Cutting the Heawood graph into fragments: lower bounds in the extended Hubbard model

The 14 sites have one orbital each, and the 21 bonds are 1–2–…–14, 1–6, 1–14, 2–11, 3–8, 4–13, 5–10, 7–12 and 9–14. The Hamiltonian is H = −t Σ hᵢⱼ + U Σ nᵢ↑nᵢ↓ + V Σ (nᵢ − 1)(nⱼ − 1), where hᵢⱼ = Σσ (c†ᵢσ cⱼσ + h.c.) hops along a bond. Here t = 1, U = 3 and V = 1 on the bonds, so energies are in units of t.

We bound E₀, the lowest energy of this finite lattice model with 12 electrons, using interacting pieces of at most six sites.

Bounds are rounded outwards (lower ones down, upper ones up). Gaps and percentages come from the printed numbers.

From above, the best determinant found, with Sᶻ = 1, gives −15.171 and a matrix-product state of bond dimension 200 gives E₀ ≤ −15.702, with a hopping energy of −19.0. For a lower bound, put xᵢ = nᵢ − 1 and qᵢ = xᵢ²/2. Since Σxᵢ = −2, the on-site terms equal 3Σqᵢ − 3, and any multiple μ(Σxᵢ + 2) can be subtracted. If H is cut into pieces, E₀ is at least the sum of their lowest eigenvalues, each taken over all electron numbers N and spins S (Anderson's bound).

Start with the hexagons. Each term is shared equally among those of the 28 pieces that contain it. Here μ = −1.8, which leaves a constant of 0.6. Like pieces share a row.

piece | how many | N, S | energy ≥
−0.125(h₁₂ + h₁₆ + h₂₃ + h₃₄ + h₄₅ + h₅₆) + 0.25(q₁ + q₂ + q₃ + q₄ + q₅ + q₆) + 0.15(x₁ + x₂ + x₃ + x₄ + x₅ + x₆) + 0.125(x₁x₂ + x₁x₆ + x₂x₃ + x₃x₄ + x₄x₅ + x₅x₆) | 28 | 6, 0 | −0.822

So E₀ ≥ 0.6 − 28×0.822 = −22.416.

The next table tunes the shares, then adds a free-electron piece that spans the whole graph (its minimum is −Σ|one-electron levels|), and then lets overlapping pieces trade terms Sᵢ·Sⱼ, xᵢxⱼ and longer hops that cancel in the sum. Each entry has its own tuned μ.

pieces | how many | sites in each | equal | tuned | free piece | trades | gap/hopping energy | seconds
bonds | 21 | 2 | −36.01 | −36.01 | −20.15 | −20.15 | 23% | 0.2
stars (a site and its neighbours) | 14 | 4 | −22.70 | −20.79 | −19.35 | −18.46 | 15% | 0.5
connected triples | 42 | 3 | −28.42 | −27.11 | −20.15 | −20.01 | 23% | 0.3
hexagons | 28 | 6 | −21.98 | −21.98 | −19.47 | −19.30 | 19% | 9.5
connected sets of four | 98 | 4 | −27.15 | −20.79 | −19.35 | −18.46 | 15% | 1.1
bonds with all their neighbours | 21 | 6 | −22.86 | −20.17 | −18.80 | −17.75 | 11% | 6.8

For the bonds with all their neighbours, the three steps remove 38%, 19% and 15% of the equal shares' gap. The stars end above the hexagons, although the latter have up to six sites.

Here is a whole certificate on the stars, with the shares from the column “trades” rounded. Here μ = −2.17, which leaves a constant of 1.34. Copies are images under the symmetries of H. A piece's slack is its mean in the symmetry-averaged trial state less its bound.

piece | copies | N, S | energy ≥ | slack
−0.32(h₁₂ + h₂₃ + h₂,₁₁) + 0.15(h₁₃ + h₁,₁₁ + h₃,₁₁) + 0.36(q₁ + q₃ + q₁₁) + 1.92q₂ + 0.27(x₁ + x₃ + x₁₁) + 1.02x₂ + 0.5(x₁x₂ + x₂x₃ + x₂x₁₁) | 14 | 5, 1/2 | −0.845 | 0.185
−0.36(h₁₂ + h₁₆ + h₁,₁₄ + h₂₃ + h₂,₁₁ + h₃₄ + h₃₈ + h₄₅ + h₄,₁₃ + h₅₆ + h₅,₁₀ + h₆₇ + h₇₈ + h₇,₁₂ + h₈₉ + h₉,₁₀ + h₉,₁₄ + h₁₀,₁₁ + h₁₁,₁₂ + h₁₂,₁₃ + h₁₃,₁₄) − 0.15(h₁₃ + h₁₅ + h₁₇ + h₁₉ + h₁,₁₁ + h₁,₁₃ + h₂₄ + h₂₆ + h₂₈ + h₂,₁₀ + h₂,₁₂ + h₂,₁₄ + h₃₅ + h₃₇ + h₃₉ + h₃,₁₁ + h₃,₁₃ + h₄₆ + h₄₈ + h₄,₁₀ + h₄,₁₂ + h₄,₁₄ + h₅₇ + h₅₉ + h₅,₁₁ + h₅,₁₃ + h₆₈ + h₆,₁₀ + h₆,₁₂ + h₆,₁₄ + h₇₉ + h₇,₁₁ + h₇,₁₃ + h₈,₁₀ + h₈,₁₂ + h₈,₁₄ + h₉,₁₁ + h₉,₁₃ + h₁₀,₁₂ + h₁₀,₁₄ + h₁₁,₁₃ + h₁₂,₁₄) + 0.34(x₁ + x₂ + x₃ + x₄ + x₅ + x₆ + x₇ + x₈ + x₉ + x₁₀ + x₁₁ + x₁₂ + x₁₃ + x₁₄) | 1 | free | −8.270 | 0.465

So E₀ ≥ 1.34 − 14×0.845 − 8.270 = −18.760. The slacks of all copies add up to 3.055, which is this certificate's gap up to rounding, and 85% of that lies in the piece on {1, 2, 3, 11} and its images. The best entry in the table of all the cuts gives −17.75 ≤ E₀ ≤ −15.702.